Choosing N-representability conditions beyond P, Q and G: 6 electrons in 5 orbitals of the molecule CH₆N₂O (SMILES CNNO) with its N2–N3 bond stretched to 1.60 Å

The molecule CH₆N₂O (SMILES CNNO, with its heavy atoms numbered from the left), with its N2–N3 bond stretched from 1.40 to 1.60 Å. Bond lengths in Å: N3–H9 1.03. We keep 6 electrons in 5 localized RHF/cc-pVDZ orbitals, and freeze the other 28. Filled in the mean field: 1 = σ(N3–H9), 2 = sp(N3), 3 = σ(N2–N3). Empty: 4 = σ*(N2–N3), 5 = σ*(N3–H9).

H = Σ h_pq E_pq + ½ Σ (pq|rs)(E_pq E_rs − δ_qr E_ps), where E_pq = a_p†a_q + b_p†b_q, and a and b annihilate up and down electrons. Our bounds are for this finite model, defined by these rounded integrals, with h_pq = h_qp, (pq|rs) = (qp|rs) = (rs|pq) and all others zero. Repulsion integrals under 12 were replaced by their mean field. All energies are in millihartree.
h11 = −3558, h22 = −3300, h33 = −3197, h44 = −2549, h55 = −2409, h12 = −192, h13 = −172, h14 = 44, h15 = −517, h23 = −141, h24 = 35, h25 = −9, h34 = 519, h35 = 8, h45 = −26
(11|11) = 794, (11|22) = 526, (11|33) = 450, (11|44) = 456, (11|55) = 681, (22|22) = 781, (22|33) = 483, (22|44) = 502, (22|55) = 498, (33|33) = 676, (33|44) = 638, (33|55) = 414, (44|44) = 654, (44|55) = 422, (55|55) = 655
(12|12) = 31, (13|13) = 25, (14|14) = 26, (15|15) = 166, (23|23) = 28, (24|24) = 36, (25|25) = 32, (34|34) = 190, (35|35) = 18, (45|45) = 20
(11|15) = 66, (11|23) = −17, (11|24) = 27, (11|25) = 35, (11|34) = −135, (11|35) = 26, (22|12) = 39, (22|14) = 14, (22|15) = 138, (22|23) = 24, (22|34) = −150, (22|35) = −28, (22|45) = 42, (33|13) = 42, (33|14) = −36, (33|15) = 98, (33|23) = 28, (33|24) = −38, (33|25) = −23, (44|13) = 29, (44|14) = −26, (44|15) = 111, (44|23) = 19, (44|24) = −30, (44|25) = −18, (44|35) = −15, (55|15) = 18, (55|24) = 15, (55|25) = 28, (55|34) = −121, (55|35) = 21
(12|14) = 12, (12|15) = 17, (12|25) = 21, (13|14) = −24, (13|15) = 19, (13|45) = −15, (14|35) = −12, (14|45) = 18, (15|25) = −12, (15|34) = −56, (15|35) = −16, (15|45) = 12, (23|24) = −29, (23|25) = −13, (24|25) = 16, (34|45) = −14, (35|45) = −16

How cheaply can we bound the energy E of the lowest singlet to within 0.07? The variational 2-RDM (two-electron reduced density matrix) lower bound, or bootstrap, is a semidefinite program. Its unknowns are the one- and two-body moments (expectation values), and it minimizes ⟨H⟩ under conditions that the true state meets. The moments that it finds, the minimizer, need not be those of any state. They can be taken real, and averaged over spin rotations. We start with the sum rules ⟨N⟩ = 6, ⟨E_pq N⟩ = 6⟨E_pq⟩ and ⟨S²⟩ = 0, and with ⟨O†O⟩ ≥ 0 for every O that removes two electrons (the P condition), adds two (Q) or moves one (G). At each step we try further conditions, going on to larger ones, up to a limit, if none gains much. We shortlist them by their results, and from that list keep the cheapest that meets the target, or else the cheapest that gains at least two thirds as much as the best.

For orbital 1, say, α1 = a1†a1, β1 = b1†b1, α1′ = 1 − α1, n1 = E11, m1 = 2 − n1, S1 is its spin, and z1, s1 and d1 project on zero, single and double occupation. A configuration lists the number of electrons in each orbital. The upper bound comes from a trial state, here the lowest singlet eigenvector, at −12239.441. Its main configurations, with their weights rounded down, are 22200 96.8%, 22020 1.8%, 02202 0.74%, 12111 0.19%, 20220 0.06%, 11202 0.05%. Numbers are computed in floating point unless they are called proved. Proved bounds are rounded outwards. Unproved energies and gains can be off by 1 in their last digit, as we round them so that they add up. Working uses the printed numbers, an expectation value given without working uses the unrounded moments, and a 0 may be a small number rounded.

Step 1. P, Q and G give −12241.187, which leaves a gap of 1.746. We show a few of the moments, rounded, in units of 10⁻⁴. We mostly pick ones that differ a lot from the trial state's, or that a test below depends on.
moment | meaning | trial state | minimizer
d4 | σ*(N2–N3) doubly occupied | 200 | 210
m1n4 | holes in σ(N3–H9) times electrons in σ*(N2–N3) | 34 | 79
n4n5 | electrons in σ*(N2–N3) times electrons in σ*(N3–H9) | 32 | 90
S1·S4 | spin correlation of σ(N3–H9) and σ*(N2–N3) | 4 | 8
E51² | a pair from σ(N3–H9) to σ*(N3–H9) | −1739 | −1801
E31E54 | electrons from σ(N3–H9) to σ(N2–N3) and from σ*(N2–N3) to σ*(N3–H9) | 159 | 220
E41E53 | electrons from σ(N3–H9) to σ*(N2–N3) and from σ(N2–N3) to σ*(N3–H9) | −76 | 121
Against the trial state, the minimizer changes the terms of H that move no electrons by +2.38. Among the others, it saves most on moving two electrons from σ(N3–H9) and σ(N2–N3) to σ*(N2–N3) and σ*(N3–H9) (−1.04), then a pair from σ(N3–H9) to σ*(N3–H9) (−1.03), then a pair from σ(N2–N3) to σ*(N2–N3) (−0.77).
With K = n4 + n5 electrons excited, ⟨K(K − 1)⟩/⟨K⟩ would be 1 for double excitations alone. It is 1.02 in the trial state and 1.21 in the minimizer, whose excitations come in larger bunches.

Erdahl's T1 condition is ⟨O†O + OO†⟩ ≥ 0 for any sum O of products of three annihilators. The three-body terms cancel. T2 is like T1, but for products of a creator followed by two annihilators. The negative eigenvalues of the whole T1 matrix, over spin orbitals, add up to −179 in those units, with most weight on products of the orbitals 145 (13%), 135 (12%), 134 (10%) and 345 (10%). Those of T2 add up to −1087, led by 3†15 (6%), 4†15 (6%), 5†34 (6%) and 1†34 (5%).

To find the numbered tests, we scan thousands of simple inequalities at the minimizer, and pick a few that it breaks, favouring short ones with a large estimated gain. For contrast, we sometimes add one that it meets.

(1) This tests the amplitude for moving two electrons from σ(N3–H9) and σ*(N2–N3) to σ(N2–N3) and σ*(N3–H9) with the T2 operators u = b4†a3a4, v = b4†a1a5 and w = b5†a1a4, writing (u,v) for ⟨u†v + vu†⟩.
(u,u) = ⟨α3α4β4′ + α3′α4′β4⟩ = ⟨½ n4 − d4 + ⅔ S3·S4⟩ = ½(441) − 210 + ⅔(−10) ≈ 3.8
(v,v) = ⟨α1β4′α5 + α1′β4α5′⟩ = ⟨½ n5 + ¼ m1n4 − ¼ m1n5 − ¼ n4n5 + ⅓ S1·S4 + ⅓ S1·S5 + ⅓ S4·S5⟩ = ½(220) + ¼(79) − ¼(377) − ¼(90) + ⅓(8) + ⅓(−11) + ⅓(−12) = 8
(w,w) = ⟨α1α4β5′ + α1′α4′β5⟩ = ⟨½ n4 − ¼ m1n4 + ¼ m1n5 − ¼ n4n5 + ⅓ S1·S4 + ⅓ S1·S5 + ⅓ S4·S5⟩ = ½(441) − ¼(79) + ¼(377) − ¼(90) + ⅓(8) + ⅓(−11) + ⅓(−12) = 267.5
(u,v) = ⟨a1†a5†a4a3⟩ = ⟨⅙ E13E54 − ⅙ E53E14⟩ = ⅙(14) − ⅙(12) ≈ 0.3
(u,w) = ⟨−a3†b5†b4a1⟩ = ⟨−⅓ E31E54 − ⅙ E51E34⟩ = −⅓(220) − ⅙(−193) ≈ −41
(v,w) = ⟨−a5†b5†b4a4⟩ = ⟨−½ E54²⟩ = −½(75) = −37.5
For O = 5u + 3v + w, (O,O) = 25(3.8) + 9(8) + 267.5 + 30(0.3) + 10(−41) + 6(−37.5) = −191.5, which is impossible. The trial state gives 160. Mixing in 191.5/351.5 ≈ 54% of the trial state would repair it, so alone it can close at most that much of the gap.

(2) The spin of σ(N3–H9) can couple to σ*(N2–N3) only while that holds one electron, and S1·S4 is −¾ in a singlet and ¼ in a triplet. So S1·S4 ≤ ¼ s4.
⟨¼ s4 − S1·S4⟩ = ¼(22) − 8 = −2.5, which is impossible. The trial state gives 1.8. So alone it can close at most 2.5/4.3 ≈ 58% of the gap.

Braces limit O to some orbitals. Three sets in braces give the orbitals for each of O's three factors. Doublet or quartet limits O to that spin. We can ask that a few orbitals have a positive reduced density matrix, with only the electron numbers and spins that the other orbitals can complete. Its higher moments are new unknowns, shared with any other condition on those orbitals.
A condition's cost is its number of Lagrange multipliers: one for an equation or inequality, and r(r + 1)/2 for each spin block with r rows, which makes 1000 for P, Q and G. Its least eigenvalue is that of its matrix at the current minimizer, in the moments' units, with a row for each distinct product of operators. Its gain is the rise in the bound when we add it and solve again. A density matrix has a row for each allowed state. Higher moments are chosen to make the least eigenvalue as large as possible, even where kept conditions share them.
To search for good orbitals for a type of condition, we estimate the gains of many choices, solve with up to three of the most promising, and list the best. Other candidates may just take the orbitals of a numbered test. In all we solve with 21 conditions, and list 11.
condition | cost | least eigenvalue | gain
(1) alone | 1 | – | 0.162
(2) alone | 1 | – | 0.012
(1) with any coefficients | 6 | −5.4 | 0.193
density matrix of {1,4} | 15 | −1.3 | 0.015
quartet T2 on {3,5}†{1,5}{4,5} | 21 | −5.7 | 0.102
T2 on {1,2} | 39 | 3.8 | 0.000
quartet T2 on {1,3,5} | 45 | −4.5 | 0.110
T2 on {1,2,3}†{1}{4,5} | 99 | −6.5 | 0.088
density matrices of {1,3,4} and {1,3,5} | 182 | −0.90 | 0.663
T1 on {1,3,4,5} | 220 | −12 | 0.567
T2 on {3,4,5}†{1,5}{4,5} | 276 | −12 | 0.378
We keep the density matrices of {1,3,4} and {1,3,5}, and the gap falls to 1.083.

Step 2.
moment | meaning | trial state | minimizer
z3 | σ(N2–N3) empty | 186 | 194
m1n4 | holes in σ(N3–H9) times electrons in σ*(N2–N3) | 34 | 74
n4n5 | electrons in σ*(N2–N3) times electrons in σ*(N3–H9) | 32 | 93
E31E54 | electrons from σ(N3–H9) to σ(N2–N3) and from σ*(N2–N3) to σ*(N3–H9) | 159 | 204
E41E53 | electrons from σ(N3–H9) to σ*(N2–N3) and from σ(N2–N3) to σ*(N3–H9) | −76 | 67
⟨K(K − 1)⟩/⟨K⟩ is 1.20, against 1.02 in the trial state.

The negative eigenvalues of T1 add up to −153, led by 135 (14%), 134 (11%), 344 (10%) and 145 (9%). Those of T2 add up to −884, led by 4†15 (7%), 5†34 (6%), 3†34 (5%) and 3†35 (4%).

(3) This tests the amplitude for moving two electrons from σ(N3–H9) and σ*(N2–N3) to σ(N2–N3) and σ*(N3–H9) with the T2 operators u = b3†a3a5, v = b3†a1a4 and w = b2†a3a5.
(u,u) = ⟨α3β3′α5 + α3′β3α5′⟩ = ⟨½ m3 − z3 + ⅔ S3·S5⟩ = ½(413) − 194 + ⅔(3) = 14.5
(v,v) = ⟨α1β3′α4 + α1′β3α4′⟩ = ⟨½ m1 − ¼ m1m3 − ¼ m1n4 + ¼ m3n4 + ⅓ S1·S3 + ⅓ S1·S4 + ⅓ S3·S4⟩ = ½(196) − ¼(58) − ¼(74) + ¼(805) + ⅓(−10) + ⅓(2) + ⅓(−8) ≈ 261
(w,w) = ⟨β2′α3α5 + β2α3′α5′⟩ = ⟨½ m3 − ¼ m2m3 + ¼ m2n5 − ¼ m3n5 + ⅓ S2·S3 + ⅓ S2·S5 + ⅓ S3·S5⟩ = ½(413) − ¼(21) + ¼(60) − ¼(75) + ⅓(−4) + ⅓(−1) + ⅓(3) ≈ 197
(u,v) = ⟨a3†a5†a4a1⟩ = ⟨⅙ E31E54 − ⅙ E51E34⟩ = ⅙(204) − ⅙(−187) ≈ 65
(u,w) = ⟨b3†b2α3′ − b3†b2α5⟩ = ⟨½ m3E32 − ⅓ E32n5 − ⅙ E52E35⟩ = ½(45) − ⅓(−10) − ⅙(2) = 25.5
(v,w) = 0
For O = 8u − 2v − w, (O,O) = 64(14.5) + 4(261) + 197 − 32(65) − 16(25.5) + 4(0) = −319, which is impossible. The trial state gives 202.

We solve with 14 conditions, and list 6.
condition | cost | least eigenvalue | gain
(3) with any coefficients | 6 | −4.4 | 0.068
density matrix of {1,2} | 15 | 0.32 | 0.000
T2 on {1,2} | 39 | 4.5 | 0.000
quartet T2 on {1,3,4}†{1,4,5}{3,4,5} | 171 | −9.7 | 0.236
T2 on {2,3}†{1,3}{4,5} | 172 | −5.1 | 0.083
T1 on {1,3,4,5} | 220 | −7.7 | 0.172
We keep quartet T2 on {1,3,4}†{1,4,5}{3,4,5}, and the gap falls to 0.847.

Step 3. The unit is now 10⁻⁵.
moment | meaning | trial state | minimizer
m2m3 | holes in sp(N3) times holes in σ(N2–N3) | 59 | 252
m2n5 | holes in sp(N3) times electrons in σ*(N3–H9) | 354 | 661
m3n4 | holes in σ(N2–N3) times electrons in σ*(N2–N3) | 7749 | 7977
n4n5 | electrons in σ*(N2–N3) times electrons in σ*(N3–H9) | 316 | 776
E41E53 | electrons from σ(N3–H9) to σ*(N2–N3) and from σ(N2–N3) to σ*(N3–H9) | −756 | 176

The negative eigenvalues of T1 add up to −982, led by 125 (10%), 344 (10%), 255 (10%) and 135 (9%). Those of T2 add up to −6774, led by 4†15 (6%), 2†13 (5%), 5†34 (4%) and 1†25 (4%).

(4) X = n4 − m3, the electrons in σ(N2–N3) and σ*(N2–N3) less 2, takes integer values, so X² ≥ X.
⟨X⟩ = ⟨n4 − m3⟩ = 4412 − 4103 = 309
⟨X²⟩ = ⟨m3 + n4 + 2 z3 + 2 d4 − 2 m3n4⟩ = 4103 + 4412 + 2(1897) + 2(2049) − 2(7977) = 453
⟨½X(X − 1)⟩ = ½(453) − ½(309) = 72, so it holds. The trial state gives 128.

(5) This tests the amplitude for moving a pair from sp(N3) to σ(N2–N3) with the T2 operators u = b2†a3a4, v = b1†a2a4, w = b3†a2a4 and x = b1†a1a4.
(u,u) = ⟨β2′α3α4 + β2α3′α4′⟩ = ⟨½ m3 − ¼ m2m3 + ¼ m2n4 − ¼ m3n4 + ⅓ S2·S3 + ⅓ S2·S4 + ⅓ S3·S4⟩ = 116
(v,v) = ⟨β1′α2α4 + β1α2′α4′⟩ = ⟨½ m2 − ¼ m1m2 + ¼ m1n4 − ¼ m2n4 + ⅓ S1·S2 + ⅓ S1·S4 + ⅓ S2·S4⟩ = 143
(w,w) = ⟨α2β3′α4 + α2′β3α4′⟩ = ⟨½ m2 − ¼ m2m3 − ¼ m2n4 + ¼ m3n4 + ⅓ S2·S3 + ⅓ S2·S4 + ⅓ S3·S4⟩ = 1950
(x,x) = ⟨α1β1′α4 + α1′β1α4′⟩ = ⟨½ m1 − z1 + ⅔ S1·S4⟩ = 181
(u,v) = ⟨−a3†b1†b2a2⟩ = ⟨−½ E12E32⟩ = 105
(u,w) = ⟨−a3†b3†b2a2⟩ = ⟨−½ E32²⟩ = −422
(u,x) = ⟨−a3†b1†b2a1⟩ = ⟨⅙ E32m1 − ⅓ E31E12⟩ = −30
(v,w) = ⟨b3†b1α2′ − b3†b1α4⟩ = ⟨⅓ E31m2 − ⅓ E31n4 − ⅙ E32E21 − ⅙ E41E34⟩ = −98
(v,x) = ⟨−a2†a1 + a2†a1β1′ + a2†a1α4⟩ = ⟨−½ E21 + ½ E21m1 + ⅙ E21n4 − ⅙ E41E24⟩ = −17
(w,x) = ⟨−a1†b3†b1a2⟩ = ⟨⅙ E32m1 − ⅓ E31E12⟩ = −30
For O = 11u − 6v + 2w + x, (O,O) = 121(116) + 36(143) + 4(1950) + 181 − 132(105) + 44(−422) + 22(−30) − 24(−98) − 12(−17) + 4(−30) = −3487, which is impossible. The trial state gives 2556. So alone it can close at most 3487/6043 ≈ 58% of the gap.

We solve with 28 conditions, and list 12.
condition | cost | least eigenvalue | gain
(5) alone | 1 | – | 0.042
(5) with any coefficients | 10 | −22 | 0.043
T2 on {1,2} | 39 | 50 | 0.000
quartet T2 on {1,2,3} | 45 | −19 | 0.013
density matrix of {1,2,3} | 91 | −6.0 | 0.121
quartet T2 on {1,2,3}†{2,4,5}{3,4,5} | 171 | −35 | 0.100
T1 on {1,3,4,5} | 220 | −18 | 0.019
T1 on {1,2,3,4} | 220 | −56 | 0.123
density matrices of {1,2,3}, {1,2,4} and {2,3,4} | 273 | −6.2 | 0.222
T2 on {1,2,4}†{2,4}{3,4} | 276 | −28 | 0.061
quartet T2 on {1,2,3,4,5}†{1,4,5}{3,4,5} | 465 | −61 | 0.468
T2 on {1,2,3,4,5}†{5}{1,2,4} | 585 | −51 | 0.151
The last addition has cut the gain of T1 on {1,3,4,5} from 0.172 to 0.019. We keep quartet T2 on {1,2,3,4,5}†{1,4,5}{3,4,5}, and the gap falls to 0.379.

Step 4. The unit is now 10⁻⁴.
moment | meaning | trial state | minimizer
m2 | holes in sp(N3) | 41 | 48
m2n5 | holes in sp(N3) times electrons in σ*(N3–H9) | 35 | 49
n4n5 | electrons in σ*(N2–N3) times electrons in σ*(N3–H9) | 32 | 48
E43² | a pair from σ(N2–N3) to σ*(N2–N3) | −2694 | −2703
E41E53 | electrons from σ(N3–H9) to σ*(N2–N3) and from σ(N2–N3) to σ*(N3–H9) | −76 | −41
Against the trial state, the minimizer changes the terms of H that move no electrons by +0.99. Among the others, it saves most on moving two electrons from σ(N3–H9) and σ(N2–N3) to σ*(N2–N3) and σ*(N3–H9) (−0.37), then a pair from σ(N2–N3) to σ*(N2–N3) (−0.17), then a pair from σ(N3–H9) to σ*(N3–H9) (−0.16).

The negative eigenvalues of T1 add up to −21, led by 344 (20%), 244 (17%), 155 (16%) and 255 (13%). Those of T2 add up to −182, led by 2†13 (6%), 2†34 (5%), 4†15 (5%) and 1†25 (5%).

We solve with 15 conditions, and list 7.
condition | cost | least eigenvalue | gain
T1 on {1,2,3,4} | 220 | −2.7 | 0.054
density matrices of {1,2,3}, {1,2,4} and {2,3,4} | 273 | −0.09 | 0.026
quartet T2 on {1,2,3,5} | 300 | −1.7 | 0.042
T2 on {1,2,3} | 423 | 0.95 | 0.000
T2 on {3,4,5}†{1,5}{1,2,4} | 681 | −1.2 | 0.017
quartet T2 on {1,3,4,5}†{1,3,4,5}{2,3,4,5} | 820 | −2.0 | 0.188
all of T1 | 875 | −4.0 | 0.214
We keep quartet T2 on {1,3,4,5}†{1,3,4,5}{2,3,4,5}, and the gap falls to 0.191.

Step 5. The unit is now 10⁻⁵.
moment | meaning | trial state | minimizer
m2 | holes in sp(N3) | 414 | 442
m1m2 | holes in σ(N3–H9) times holes in sp(N3) | 63 | 100
m2n5 | holes in sp(N3) times electrons in σ*(N3–H9) | 354 | 419
E43² | a pair from σ(N2–N3) to σ*(N2–N3) | −26942 | −27008
E51E43 | electrons from σ(N3–H9) to σ*(N3–H9) and from σ(N2–N3) to σ*(N2–N3) | 7942 | 8159

The negative eigenvalues of T1 add up to −86, led by 155 (24%), 344 (23%), 244 (20%) and 255 (16%). Those of T2 add up to −613, led by 1†25 (6%), 2†15 (6%), 2†13 (5%) and 2†34 (5%).

We solve with 8 conditions, and list 5.
condition | cost | least eigenvalue | gain
T2 on {1,2,3} | 423 | 12 | 0.000
density matrix of {1,3,4,5} | 475 | −1.1 | 0.112
quartet T2 on {2,3,4,5}†{1,3,4,5}{2,3,4,5} | 820 | −7.8 | 0.039
all of T1 | 875 | −18 | 0.068
quartet T2 | 1275 | −15 | 0.071
We keep the density matrix of {1,3,4,5}, and the gap falls to 0.079.

Step 6.
moment | meaning | trial state | minimizer
m2n5 | holes in sp(N3) times electrons in σ*(N3–H9) | 354 | 381
n4n5 | electrons in σ*(N2–N3) times electrons in σ*(N3–H9) | 316 | 351
S4·S5 | spin correlation of σ*(N2–N3) and σ*(N3–H9) | −105 | −111
E51² | a pair from σ(N3–H9) to σ*(N3–H9) | −17390 | −17418
E51E43 | electrons from σ(N3–H9) to σ*(N3–H9) and from σ(N2–N3) to σ*(N2–N3) | 7942 | 7992

The negative eigenvalues of T1 add up to −50, led by 344 (28%), 155 (20%), 244 (14%) and 255 (12%). Those of T2 add up to −247, led by 2†34 (10%), 2†15 (7%), 2†25 (6%) and 2†24 (6%).

We solve with 6 conditions, and list 4.
condition | cost | least eigenvalue | gain
T2 on {1,2,3} | 423 | 11 | 0.000
quartet T2 on {2,3,4,5}†{1,3,4,5}{2,3,4,5} | 820 | −7.1 | 0.032
all of T1 | 875 | −11 | 0.034
quartet T2 | 1275 | −8.9 | 0.048
We keep quartet T2 on {2,3,4,5}†{1,3,4,5}{2,3,4,5}, and the gap falls to 0.047.

T2′ extends T2 by letting each of its two squares add its own single annihilators, on any of the same orbitals, to O.
These six additions cost 2933, and meet the target. Leaving out each addition in turn would lose 0.000, 0.000, 0.000, 0.009, 0.105 and 0.032. So quartet T2 on {1,3,4,5}†{1,3,4,5}{2,3,4,5}, the costliest that the target can spare, could now be dropped, which would save 820 and leave a gap of 0.056. For comparison, P, Q and G would leave 0.290 with all of T1 at a cost of 875, or 0.010 with all of T2′ at a cost of 10455.

For the conditions that we kept, the Lagrange multipliers write H as a constant plus terms with nonnegative expectation values (a sum-of-squares certificate, too long to print). Rounding them and the trial state, checking in exact arithmetic and rounding the result outwards proves −12239.488 ≤ E ≤ −12239.440.
Evaluating the certificate in the trial state shows where the remaining gap is, rounded so as to add up: 0.010 in P, 0.004 in Q, 0.014 in G, 0.008 in quartet T2 on {1,3,4,5}†{1,3,4,5}{2,3,4,5}, 0.003 in the density matrix of {1,3,4,5} and 0.008 in quartet T2 on {2,3,4,5}†{1,3,4,5}{2,3,4,5}. The other conditions have under 0.001 each.